Blume–Emery–Griffiths model on the kagome lattice, with J₁, J₂, J₃, K₁, h and D

The infinite kagome lattice consists of the integer points (x, y) with x and y not both even, with metric R² = x² + xy + y². Each site has a spin S = 0 or ±1, and H = Σ J SᵢSⱼ + Σ K Sᵢ²Sⱼ² + Σ D Sᵢ² − Σ h Sᵢ, counting each pair once, with couplings labelled by symmetry class.

class | R² | example | pairs per site
1 | 1 | (1,0) to (0,1) | 2
2 | 3 | (−1,0) to (0,1) | 2
3 | 4 | (0,1) to (2,1), a site at its midpoint | 2

Bound the ground-state energy per site, E₀, for (J₁, J₂, J₃, K₁, h, D) = (3, −2, −1, 2, 14, 3), (3, −1, 1, 1, 1, 3), (5, 4, 5, 1, 10, −1) and (12, 6, 5, 5, 63, 24).

With spatial averages M = ⟨S⟩, Q = ⟨S²⟩, C = ⟨SᵢSⱼ⟩ and X = ⟨Sᵢ²Sⱼ²⟩, the energy per site is E = 2J₁C₁ + 2J₂C₂ + 2J₃C₃ + 2K₁X₁ − hM + DQ. An inequality that holds in every state of a small cluster can be averaged over all the cluster's symmetry images. That makes it a linear constraint on these moments in any configuration, periodic or not. Below, a, b, c, … are the values on a cluster's sites, in order, and brackets give the classes of their pairs. Each step adds a constraint that the last optimum violates, and minimizes E again. The steps were picked from a wider search, with the final certificate known.

For (3, −2, −1, 2, 14, 3), E = −14M + 3Q + 6C₁ − 4C₂ − 2C₃ + 4X₁. Term by term, E ≥ −26 at the moments (M, Q, C₁, C₂, C₃, X₁) = (1, 0, −1, 1, 1, 0).
On the site a (1,0), the integer N = a has ⟨N⟩ = M and ⟨N²⟩ = Q, so N(N−1) ≥ 0 gives L₁ = −M + Q ≥ 0. It was −1 at the last optimum; now linear programming gives E ≥ −23 at (1, 1, −1, 1, 1, 0).
On (1,0), (0,1) [in class 1], (a+b−1)(a+b−2) ≥ 0 gives L₂ = 1 − 3M + Q + C₁ ≥ 0. It was −2; now E ≥ −41/3 at (1/3, 1, −1, 1, 1, 0).
On the sites of L₂, (a+b)(a+b−1) ≥ 0 gives L₃ = −M + Q + C₁ ≥ 0. It was −1/3; now E ≥ −13 at (1/2, 1, −1/2, 1, 1, 0).
On the sites of L₂, −a² − b² + a²b² ≥ −1 in all 3² states, so L₄ = 1 − 2Q + X₁ ≥ 0. It was −1; now E ≥ −23/2 at (1/2, 1/2, 0, 1, 1, 0).
On (−1,0), (0,1) [in class 2], (b−a)(b−a−1) ≥ 0 gives L₅ = Q − C₂ ≥ 0. It was −1/2; now E ≥ −19/2 at (1/2, 1/2, 0, 1/2, 1, 0).
On (0,1), (2,1) [in class 3], (a−b)(a−b−1) ≥ 0 gives L₆ = Q − C₃ ≥ 0. It was −1/2; now E ≥ −9 at (1/2, 1, −1/2, 1, 1, 1).
On the sites of L₂, −a − b + a² + b² + ab − a²b² ≥ 0 in all 3² states, so L₇ = −2M + 2Q + C₁ − X₁ ≥ 0. It was −1/2; now E ≥ −17/2 at (1/2, 1/2, 0, 1/2, 1/2, 0).
On the right triangle a (1,0), b (0,1), c (2,1) [ab in class 1; ac in 2; bc in 3], (a+b−c)(a+b−c−1) ≥ 0 gives L₈ = −M + 3Q + 2C₁ − 2C₂ − 2C₃ ≥ 0. It was −1; now E ≥ −15/2 at (1/2, 1/2, 0, 1/2, 0, 0).
On (0,1), (1,1), (2,1) [ab, bc in 1; ac in 3], (a+b+c−1)(a+b+c−2) ≥ 0 gives L₉ = 2 − 9M + 3Q + 4C₁ + 2C₃ ≥ 0. It was −1; now E ≥ −22/3 at (2/3, 2/3, 1/3, 2/3, 1/3, 1/3).
The certificate is E + 22/3 = (7/3)L₁ + 3L₂ + 4L₄ + (5/3)L₅ + (7/6)L₈ + (1/6)L₉, in which no term is negative. From above, a search of periodic cells suggests S = 0 where x − y ≡ 0 mod 3; otherwise S = +1 (9-site √3×√3 cell). Per cell SᵢSⱼ sums to 6 over 18, 12 over 18 and 6 over 18 pairs, which matches the optimum, so E₀ = −22/3.
Relative to the ordering energy (a uniformly random configuration’s energy minus this one’s), 34/9 + 22/3 = 100/9, the gap went 168%, 141%, 57%, 51%, 38%, 20%, 15%, 11%, 1.5%, 0, and dropping one constraint reopens it to 3.3% (L₁), 33% (L₄), 3.8% (L₅), 11% (L₈) or 1.5% (L₉). Dropping just L₂ costs nothing. For general couplings the multipliers are (8J₂ + J₃ + 16K₁ + 4D − 2J₁ − h)/3 on L₁, h − 2J₁ − 2J₂ − 2J₃ − 4K₁ − D on L₂, 2K₁ on L₄, (2J₃ + h − 4J₁ − 8J₂ − 4K₁ − D)/3 on L₅, (4J₁ + 2J₂ − 2J₃ + 4K₁ − h + D)/6 on L₈ and (4J₁ + 2J₂ + 4J₃ + 4K₁ − h + D)/6 on L₉. Varying K₁ alone, the proof holds for 7/4 ≤ K₁ ≤ 11/4. Below 7/4 the structure is beaten by S = +1 everywhere, with moments (1, 1, 1, 1, 1, 1).

For (3, −1, 1, 1, 1, 3), E = −M + 3Q + 6C₁ − 2C₂ + 2C₃ + 2X₁. With L₁ to L₉, E ≥ −7 at (−1/2, 1/2, −1, 1/2, −1, 0).
On the sites of L₂, ab + a²b² ≥ 0 in all 3² states, so L₁₀ = C₁ + X₁ ≥ 0. It was −1; now E ≥ −5 at (−1/6, 5/6, −1, 5/6, −1, 1).
On the sites of L₉, (a+b+c)(a+b+c+1) ≥ 0 gives L₁₁ = 3M + 3Q + 4C₁ + 2C₃ ≥ 0. It was −4; now E ≥ −9/4 at (1/6, 19/24, −7/12, 19/24, −13/48, 7/12).
On the sites of L₉, (a+b+c)(a+b+c−1) ≥ 0 gives L₁₂ = −3M + 3Q + 4C₁ + 2C₃ ≥ 0. It was −1; now E ≥ −3/2 at (0, 3/4, −1/2, 3/4, −1/8, 1/2).
On (1,0), (0,1), (1,1) [all pairs in class 1], (a+b+c)(a+b+c+1) ≥ 0 gives L₁₃ = M + Q + 2C₁ ≥ 0. It was −1/4; now E ≥ −4/3 at (0, 2/3, −1/3, 2/3, −1/3, 1/3).
The certificate is E + 4/3 = (4/3)L₄ + 2L₅ + (2/3)L₁₀ + (2/9)L₁₁ + (7/9)L₁₂ + (2/3)L₁₃. Take S = −1 where x − y ≡ 0 mod 3; S = +1 for 1; otherwise S = 0 (9-site √3×√3 cell). Per cell SᵢSⱼ sums to −6 over 18, 12 over 18 and −6 over 18 pairs, which matches the optimum, so E₀ = −4/3.
Relative to the ordering energy, 26/9 + 4/3 = 38/9, the gap went 134%, 87%, 22%, 3.9%, 0, and dropping one constraint reopens it to 16% (L₄), 16% (L₅), 3.9% (L₁₀), 9.0% (L₁₁), 18% (L₁₂) or 3.9% (L₁₃). The simpler choice of S = 0 everywhere has moments (0, 0, 0, 0, 0, 0), so the certificate's nonzero term is L₄ = 1, and it lies (4/3)·1 = 4/3 above the lower bound.

For (5, 4, 5, 1, 10, −1), E = −10M − Q + 10C₁ + 8C₂ + 10C₃ + 2X₁. With L₁ to L₁₃, E ≥ −61/3 at (1/3, 1, 0, −1, −1, 1).
On the sites of L₆, −a − b + ab ≥ −1 in all 3² states, so L₁₄ = 1 − 2M + C₃ ≥ 0. It was −2/3; now E ≥ −39/2 at (0, 1, −1/4, −1, −1, 1).
On the sites of L₈, (a+b+c)(a+b+c−1) ≥ 0 gives L₁₅ = −3M + 3Q + 2C₁ + 2C₂ + 2C₃ ≥ 0. It was −3/2; now E ≥ −41/3 at (−1/3, 1, 0, −1, −1, 1).
On the sites of L₈, (a+2b+2c)(a+2b+2c−1) ≥ 0 gives L₁₆ = −5M + 9Q + 4C₁ + 4C₂ + 8C₃ ≥ 0. It was −4/3; now E ≥ −253/19 at (−5/19, 1, −4/19, −1, −13/19, 1).
On the sites of L₈, (a+b+c)(a+b+c+1) ≥ 0 gives L₁₇ = 3M + 3Q + 2C₁ + 2C₂ + 2C₃ ≥ 0. It was −30/19; now E ≥ −53/4 at (0, 1, −3/8, −3/8, −3/4, 1).
On the sites of L₉, a² + 2b² + c² + 2ab + 2ac + 2bc − a²b² − b²c² ≥ 0 in all 3³ states, so L₁₈ = 2Q + 2C₁ + C₃ − X₁ ≥ 0. It was −1/2; now E ≥ −51/4 at (0, 1, −1/8, −5/8, −3/4, 1).
On the rectangle a (1,0), b (0,1), c (2,1), d (1,2) [ab, cd in 1; ac, bd in 2; ad, bc in 3], N = a+b+c+d has ⟨N⟩ = 4M and ⟨N²⟩ = 4Q + 4C₁ + 4C₂ + 4C₃, so N(N−1) ≥ 0 gives L₁₉ = −M + Q + C₁ + C₂ + C₃ ≥ 0. It was −1/2; now E ≥ −9 at (1/3, 1, −1/3, 0, −1/3, 1).
The certificate is E + 9 = 3L₄ + L₁₄ + L₁₈ + 8L₁₉ + 5(1 − Q). Take S = −1 at (1,0), (3,0), (0,1), (3,1), (0,3), (1,3); otherwise S = +1, with periods (4,0), (0,4) (12-site 2×2 cell). Per cell SᵢSⱼ sums to 0 over 24, 0 over 24 and −24 over 24 pairs, and the moments are (0, 1, 0, 0, −1, 1), so E₀ = −9.
Relative to the ordering energy, 2/9 + 9 = 83/9, the gap went 123%, 114%, 51%, 47%, 46%, 41%, 0, and dropping one constraint reopens it to 22% (L₄), 7.2% (L₁₄), 5.4% (L₁₈) or 41% (L₁₉). The simpler choice of S = −1 at (3,0), (0,1), (1,3); otherwise S = +1, with periods (2,2), (−2,4) (9-site √3×√3 cell) has moments (1/3, 1, 1/3, −1/3, −1/3, 1), so the certificate's nonzero terms are L₁₈ = 4/3 and L₁₉ = 1/3, and it lies 4/3 + 8·(1/3) = 4 above the lower bound.

For (12, 6, 5, 5, 63, 24), E = −63M + 24Q + 24C₁ + 12C₂ + 10C₃ + 10X₁. With L₁ to L₁₉, E ≥ −41/2 at (1/2, 1/2, 0, −1/2, 1/2, 0).
On (1,−1), (−1,0), (0,1) [all pairs in class 2], (a+b+c−1)(a+b+c−2) ≥ 0 gives L₂₀ = 2 − 9M + 3Q + 6C₂ ≥ 0. It was −4; now E ≥ −13 at (1/3, 1/3, 0, 0, 0, 0).
On a (1,0), b (0,1), c (1,1), d (2,1) [ab, ac, bc, cd in 1; ad in 2; bd in 3], N = a+b+c+d has ⟨N⟩ = 4M and ⟨N²⟩ = 4Q + 8C₁ + 2C₂ + 2C₃, so (N−1)(N−2) ≥ 0 gives L₂₁ = 1 − 6M + 2Q + 4C₁ + C₂ + C₃ ≥ 0. It was −1/3; now E ≥ −293/24 at (3/8, 3/8, 1/6, 1/24, −5/24, 0).
On the sites of L₂, −ab + a²b² ≥ 0 in all 3² states, so L₂₂ = −C₁ + X₁ ≥ 0. It was −1/6; now E ≥ −253/24 at (3/8, 3/8, 1/6, 1/24, −5/24, 1/6).
On the sites of L₁₉, N = a+b+c+d has ⟨N⟩ = 4M and ⟨N²⟩ = 4Q + 4C₁ + 4C₂ + 4C₃, so (N−1)(N−2) ≥ 0 gives L₂₃ = 1 − 6M + 2Q + 2C₁ + 2C₂ + 2C₃ ≥ 0. It was −1/2; now E ≥ −61/6 at (1/2, 1/2, 1/6, 1/6, 1/6, 1/6).
On a (1,0), b (0,1), c (1,1), d (2,1), e (1,2) [ab, ac, bc, cd, ce, de in 1; ad, be in 2; ae, bd in 3], N = a+b+2c+d+e has ⟨N⟩ = 6M and ⟨N²⟩ = 8Q + 20C₁ + 4C₂ + 4C₃, so (N−2)(N−3) ≥ 0 gives L₂₄ = 3 − 15M + 4Q + 10C₁ + 2C₂ + 2C₃ ≥ 0. It was −1/6; now E ≥ −151/15 at (2/5, 2/5, 1/10, 1/15, 2/15, 1/10).
The certificate is E + 151/15 = (27/5)L₁ + (1/3)L₂₀ + (32/5)L₂₁ + 10L₂₂ + (6/5)L₂₃ + (3/5)L₂₄. Take S = +1 where 8x + y ≡ 0, 1, 3, 6, 8, 11, 13, 14, 16, 22 mod 24; otherwise S = 0 (36-site cell). Per cell SᵢSⱼ sums to 6 over 72, 4 over 72 and 12 over 72 pairs, and the moments are (7/18, 7/18, 1/12, 1/18, 1/6, 1/12), so −151/15 ≤ E₀ ≤ −10. The gap, (6/5)·(1/18) = 1/15, comes from L₂₃ = 1/18. The search did not close it.
Relative to the ordering energy, 184/9 + 10 = 274/9, the gap went 34%, 9.9%, 7.3%, 1.8%, 0.55%, 0.22%, and dropping one constraint widens it to 2.0% (L₂₀), 1.7% (L₂₁), 5.1% (L₂₂), 1.8% (L₂₃) or 0.55% (L₂₄). Dropping just L₁ costs nothing. The simpler choice of S = +1 where x − 5y ≡ 0, 1, 3, 6, 9, 11, 12 mod 18; otherwise S = 0 (27-site cell) has moments (11/27, 11/27, 1/9, 2/27, 7/54, 1/9), so the certificate's nonzero terms are L₂₁ = 1/54 and L₂₄ = 1/27, and it lies (32/5)·(1/54) + (3/5)·(1/27) = 19/135 above the lower bound.

The searches whose results were kept took 1 s.